The Ising ferromagnet in a field on the bilayer Lieb lattice, from its Lee–Yang zeros

The infinite bilayer Lieb lattice has sites A to F in each cell (r₁,r₂). The bonds are A–B, A–C, A–C(−1,0), A–E, A–E(0,−1), B–D, B–D(−1,0), B–F, B–F(0,−1), C–D, E–F and their translates, where a bare letter means cell 0. Relative to all spins up, each bond of unlike spins has weight u = e^(−2βJ) = 2/3, and each down spin z = e^(−2βh) = 1/2. Bound p = lim (ln Z)/N per site.

Bounds are rounded outwards (lower ones down, upper ones up), and the table's gaps come from the printed numbers.

By Lee and Yang all zeros lie at z = e^(iθ), so p is the mean of g(x) = ½ ln(1/4 + (1/2)x) over x = 2 − 2cos θ in [0, 4], and g's derivatives alternate in sign. The cluster expansion p = Σ bₖzᵏ gives cₖ = ⟨cos kθ⟩ = −k bₖ, and then ⟨x⟩ = 2 − 2c₁, ⟨x²⟩ = 6 − 8c₁ + 2c₂, and so on.

A cell has four sites of coordination 3 and two sites of coordination 5, eleven bonds, no triangles and four four-rings. Expanding the density of down spins on Weitz's tree of self-avoiding walks gives, per cell of six sites:
6b₁ = 4u³ + 2u⁵, so c₁ = −176/729
6b₂ = 2u⁴ + 4u⁶ − 7u⁸ − 2u¹⁰, so c₂ ≈ −0.1461
6b₃ = 16u⁷ − (92/3)u⁹ − 4u¹¹ + 18u¹³ + (8/3)u¹⁵, so c₃ ≈ −0.09553
6b₄ = 35u⁸ − 80u¹⁰ − 44u¹² + 168u¹⁴ − (65/2)u¹⁶ − 44u¹⁸ − 4u²⁰, so c₄ ≈ −0.08948
6b₅ = 62u⁹ − 136u¹¹ − 336u¹³ + (4984/5)u¹⁵ − 354u¹⁷ − 556u¹⁹ + 214u²¹ + 104u²³ + (32/5)u²⁵, so c₅ ≈ −0.02724
6b₆ = 6u⁸ + 80u¹⁰ − (328/3)u¹² − 1536u¹⁴ + 4130u¹⁶ − (3524/3)u¹⁸ − 5114u²⁰ + 3612u²² + (3737/3)u²⁴ − 890u²⁶ − 240u²⁸ − (32/3)u³⁰, so c₆ ≈ −0.002532
The next cₖ are about 0.0429, 0.0434, 0.0370, 0.0198, 0.0196.

For k = 0, 1, …, the moments mₖ = ⟨xᵏ⟩ begin 1, 1810/729, 1353250/177147, then about 25.6802, 90.2056, 325.189. The means of (4 − x)xᵏ begin 1106/729, 406070/177147, then about 4.87634, 12.5152, 35.6336. These means, and the rules and series below, use the unrounded cₖ.

A Gauss, Radau or Lobatto rule replaces the spectrum by a few weighted nodes with the same moments up to order K, fixing none, one or both ends of x's range as nodes. The others are the roots of a polynomial that is orthogonal under the weight which vanishes at those ends. The rule integrates a Hermite interpolant of g, whose remainder has one sign, so rules with a node at 0 give lower bounds and the others upper bounds.
K = 1: Lobatto gives (553/1458) g(0) + (905/1458) g(4) ≈ −0.2629 + 0.2517, so p ≥ −0.012.
   Gauss gives g(1810/729), so p ≤ 0.200.
K = 2: Radau gives 0.1930 g(0) + 0.8069709 g(3.076757) ≈ −0.1338 + 0.2345, so p ≥ 0.100.
   Radau gives 0.60952 g(1.5109) + 0.39048 g(4) ≈ 0.002 + 0.158, so p ≤ 0.160.
K = 3: Lobatto gives 0.1099 g(0) + 0.5754 g(2.127) + 0.3147 g(4) ≈ −0.0762 + 0.0785 + 0.1276, so p ≥ 0.129.
   Gauss, from the roots of x² − 4.5527x + 3.6646, gives 0.41618 g(1.0446) + 0.5838 g(3.508) ≈ −0.0538 + 0.2029, so p ≤ 0.150.
K = 4: Radau, from the roots of x² − 5.143194x + 5.481336, gives 0.0639765 g(0) + 0.43240 g(1.5077) + 0.503627 g(3.6354) ≈ −0.0443 + 0.0008 + 0.1829, so p ≥ 0.1394.
   Radau, from the roots of x² − 3.6432x + 2.2904, gives 0.31045 g(0.8078) + 0.4518 g(2.835) + 0.23779 g(4) ≈ −0.0659 + 0.1155 + 0.0964, so p ≤ 0.1460.

Gaps are relative to the last row's midpoint, p ≈ 0.144, and K = 9 is skipped.
K | p ≥ | p ≤ | gap/p
5 | 0.1426 | 0.1450 | 1.7%
6 | 0.14380 | 0.14465 | 0.59%
7 | 0.14421 | 0.14453 | 0.22%
8 | 0.14436 | 0.14449 | 0.090%
10 | 0.144444 | 0.144461 | 0.012%
11 | 0.1444520 | 0.1444582 | 0.0043%
These rules and 11 exact moments took 1 s. Up to K = 1 the lower rules don't beat the trivial p ≥ 0. The cluster expansion begins with about 0.12071 + 0.018267 + 0.0039805 + 0.0013982 ≈ 0.1444. Over a range of z, K = 8 gives:
z | p ≥ | p ≤
1/10 | 0.024907 | 0.024908
1/4 | 0.065513 | 0.065514
1/2 | 0.14436 | 0.14449
3/4 | 0.2402 | 0.2426
9/10 | 0.3028 | 0.3114

The magnetization is M = ⟨(3/4)/(1/4 + (1/2)x)⟩. That function's derivatives have the opposite signs, so the K = 11 rules swap sides and give 0.64982 ≤ M ≤ 0.64996. Using only |cₖ| ≤ 1 beyond order 11 would leave a gap of 7.6×10⁻⁵ in p, 12 times the one in the row K = 11.